Saturation field of competing exchange on a five-coordinated tetragonal net, J = (−1, 0.4, 1)

Spins 1/2 sit on an infinite five-coordinated tetragonal net. Its 3D cell has eight sites (A1 to A8), and A2(−1,0,−1) is A2 shifted by (−1,0,−1) cells. Each cell's 20 bonds form three symmetry classes:
class 1, J₁ = −1: A1–A2, A1–A2(−1,0,−1), A3–A4, A3–A4(0,−1,−1), A5–A6, A5–A6(0,0,−1), A7–A8(0,0,−1), A7–A8(1,1,0) (making chains)
class 2, J₂ = 0.4: A1–A7, A1–A7(−1,0,0), A2–A6, A2–A6(0,1,0), A3–A5, A3–A5(−1,0,0), A4–A8, A4–A8(0,1,0) (making chains)
class 3, J₃ = 1: A1–A3, A2–A4(1,0,0), A5–A7(0,−1,0), A6–A8 (making dimers)
H = Σ J Sᵢ·Sⱼ − h Σ Sᶻᵢ counts each bond once, with ħ = 1. Bound h*, the least h at which the fully polarized state is a ground state.

Bounds are rounded outwards (lower ones down, upper ones up). Gaps come from the printed bounds.

Let p₁, p₂, p₃ average the singlet projector Π = 1/4 − S·S by class, and n average ν = 1/2 − Sᶻ. A cell's energy exceeds the polarized state's by 8p₁ − 3.2 p₂ − 4p₃ + 8hn. Since 0 ≤ Πᵢⱼ ≤ νᵢ + νⱼ, and the antiferromagnetic couplings sum to 1.8 at A1, h* ≤ 1.8.

Give a magnon, or one flipped spin, the amplitudes u = −3, −3, 3, 3, 0, 1, 0, −1 on A1, A2, A3, A4, A5, A6, A7, A8 in every cell. A bond's Π is then (Δu)²/2, and by class Σ(Δu)² is 4 × 1² = 4, 4 × 3² + 4 × 4² = 100 and 2² + 2 × 6² = 76. So h* ≥ (−4 + 0.4 × 100 + 76)/(2 × 38) = 28/19 > 1.473.

This optimized state lies below the polarized one for h under its entry, by interval arithmetic.
state | h* ≥
one magnon, with Bloch phases (0°, 0°, 0°) per cell | 1.477
A search for compact bound states of two, three or four magnons found none that beats one magnon.

Spread the coefficients of 8p₁ − 3.2 p₂ − 4p₃ + 8hn over a cluster to make an operator W, perhaps with added terms whose weights cancel over equivalent places. If W ≥ 0, then summing its symmetry copies shows that no state lies below the polarized one, so h* ≤ h. Here is one of 50 clusters tried with tuned weights, the best trade-off of bound and simplicity in its size range:
I, a pentagon with one of its 15 neighbours: A1, A2, A6, A5, A3, A8
The table has the best h at which a search by Newton's method certified each, to 0.001, with the number of free weights in brackets.
cluster | sites | equal weights | tuned weights | added pair terms | added three-site terms | gap relative to 1.477 | seconds
I | 6 | 1.865 | 1.510 (8) | 1.478 (18) | 1.478 (22) | 0.068% | 0.7

At h = 1.52, number the sites of I from 1 to 6 and share out these weights evenly:
Π, class 1, total 8: 4 over 1–2; 4 over 3–4
Π, class 2, total −3.2: −1.6 over 2–3; −1.6 over 4–5
Π, class 3, total −4: −4 over 1–5; 0 over 3–6
ν, total 12.16: 3.77 over 1; 1.09 over 2; 1.09 over 3; 1.09 over 4; 5.11 over 5; 0.01 over 6
With 1 to 6 flipped spins, W's lowest levels are 0.0097, 0.020, 0.11, 1.2, 3.3, 12. Interval Cholesky factorization proves W ≥ 0.0096 outside the polarized state, where it vanishes, so h* ≤ 1.52. The table's 1.510 comes from a separate certificate at that h, with the weights tuned to seven decimals.

The best upper bound is the table's entry for I with added pair terms, whose certificate isn't printed. So 1.477 ≤ h* ≤ 1.478. The two sides are only 0.001 apart.